The best order of 7 unequal line charges in a quartic well

7 classical particles move on the x axis: 3 of kind A (charge q = 2, trap energy 0.5x⁴), 3 of kind B (charge q = 4, trap energy x⁴) and 1 of kind C (charge q = 9, trap energy 2.25x⁴). A pair at distance r adds −qq′ ln r. Find the order in the ground state, and enclose its energy E₀.

Bounds, including the cost of other orders, are rounded outwards (lower ones down, upper ones up), and the closest rival's energy down and its slack up. Percentages come from the printed bounds.

In a fixed order each pair energy is convex in x′ − x, so it lies above its tangent at trial positions, a constant force qq′/r. The particles then decouple. With G the net force on one from the others, minimizing qx⁴/4 − Gx gives E ≥ E_trial − Σ [qx⁴/4 − Gx + ¾(G⁴/q)^(1/3)] for that whole order. Take BBBAAAC at −2.34, −1.66, −0.86, −0.1, 0.47, 1.01, 1.98. For each later particle, a row gives the distance, the pair energy and the force on that particle.
B₁ | 0.68, 6.1706, 23.5294 | 1.48, −6.2727, 10.8108 | 2.24, −6.4518, 3.5714 | 2.81, −8.2655, 2.847 | 3.35, −9.6717, 2.3881 | 4.32, −52.6772, 8.3333
B₂ | 0.8, 3.5703, 20 | 1.56, −3.5575, 5.1282 | 2.13, −6.049, 3.7559 | 2.67, −7.8566, 2.9963 | 3.64, −46.5114, 9.8901
B₃ | 0.76, 2.1955, 10.5263 | 1.33, −2.2814, 6.015 | 1.87, −5.0075, 4.2781 | 2.84, −37.5769, 12.6761
A₄ | 0.57, 2.2485, 7.0175 | 1.11, −0.4174, 3.6036 | 2.08, −13.1826, 8.6538
A₅ | 0.54, 2.4647, 7.4074 | 1.51, −7.418, 11.9205
A₆ | 0.97, 0.5483, 18.5567
particle | G | qx³ | slack
B₁ | −51.48 | −51.2516 | 0.00040
B₂ | −18.2411 | −18.2972 | 4.8×10⁻⁵
B₃ | −2.6847 | −2.5442 | 0.0011
A₄ | −0.049 | −0.002 | 0.0058
A₅ | 0.3075 | 0.2076 | 0.0034
A₆ | 2.1168 | 2.0606 | 0.00026
C₇ | 70.0305 | 69.8615 | 0.00013
The rows' pair energies sum to −77.1683 − 60.4042 − 42.6703 − 11.3515 − 4.9533 + 0.5483, and the trap adds 73.2487. The minimum for BBBAAAC is therefore in [−122.762, −122.750].

trial for BBBAAAC | lower | upper | gap/(Σ_pairs qq′)
equal spacing 0.7 from −2.3, matched to the equilibrium | −150 | −120 | 10%
equilibrium rounded to 0.1 | −125.0 | −122.4 | 0.88%
equilibrium rounded to 0.01 | −122.762 | −122.750 | 0.0041%
equilibrium rounded to 0.001 | −122.75209 | −122.75137 | 0.00024%
Here Σ_pairs qq′ = 294.

The closest rival, BBAAABC, taken at −2.34, −1.66, −1.06, −0.56, 0, 0.79, 1.98, has the unbalanced forces 0.114, −0.019, −0.054, −0.037, −0.063, −0.205, 0.713, so it can't go below its energy less its slack, −122.433 − 0.021 = −122.454. Certifying all 70 orders (up to reflection) at their equilibria, in interval arithmetic, took 0.1 s. The table has the lowest 14 and the highest two.
rank | order | spacings | E, at least
1 | BBBAAAC | 0.68, 0.80, 0.76, 0.57, 0.54, 0.97 | −122.75142
2 | BBAAABC | 0.68, 0.60, 0.50, 0.56, 0.79, 1.20 | −122.435
3 | BBABAAC | 0.68, 0.61, 0.71, 0.80, 0.55, 0.97 | −122.353
4 | BBAABAC | 0.68, 0.60, 0.51, 0.78, 0.77, 0.98 | −122.238
5 | ABBAABC | 0.52, 0.72, 0.68, 0.57, 0.80, 1.20 | −122.098
6 | BABAABC | 0.52, 0.56, 0.68, 0.57, 0.80, 1.20 | −122.070
7 | ABBBAAC | 0.52, 0.72, 0.91, 0.81, 0.55, 0.98 | −121.958
8 | BABBAAC | 0.52, 0.56, 0.91, 0.81, 0.55, 0.98 | −121.934
9 | ABBABAC | 0.52, 0.72, 0.69, 0.80, 0.77, 0.98 | −121.887
10 | BABABAC | 0.52, 0.56, 0.69, 0.80, 0.77, 0.98 | −121.861
11 | ABABABC | 0.52, 0.55, 0.63, 0.78, 0.81, 1.21 | −121.62
12 | BAABABC | 0.51, 0.40, 0.62, 0.78, 0.81, 1.20 | −121.54
13 | ABABBAC | 0.52, 0.55, 0.63, 1.02, 0.78, 0.99 | −121.36
14 | AABBABC | 0.38, 0.52, 0.80, 0.79, 0.81, 1.21 | −121.32
69 | AABCBBA | 0.38, 0.54, 1.29, 1.51, 0.76, 0.54 | −111.11
70 | AAABCBB | 0.38, 0.38, 0.59, 1.50, 1.29, 0.70 | −111.08
The first equilibrium's energy is at most −122.75141. So −122.75142 ≤ E₀ ≤ −122.75141, and the ground state is BBBAAAC. Any inequivalent order costs at least 0.31 more, about 0.11% of Σ_pairs qq′.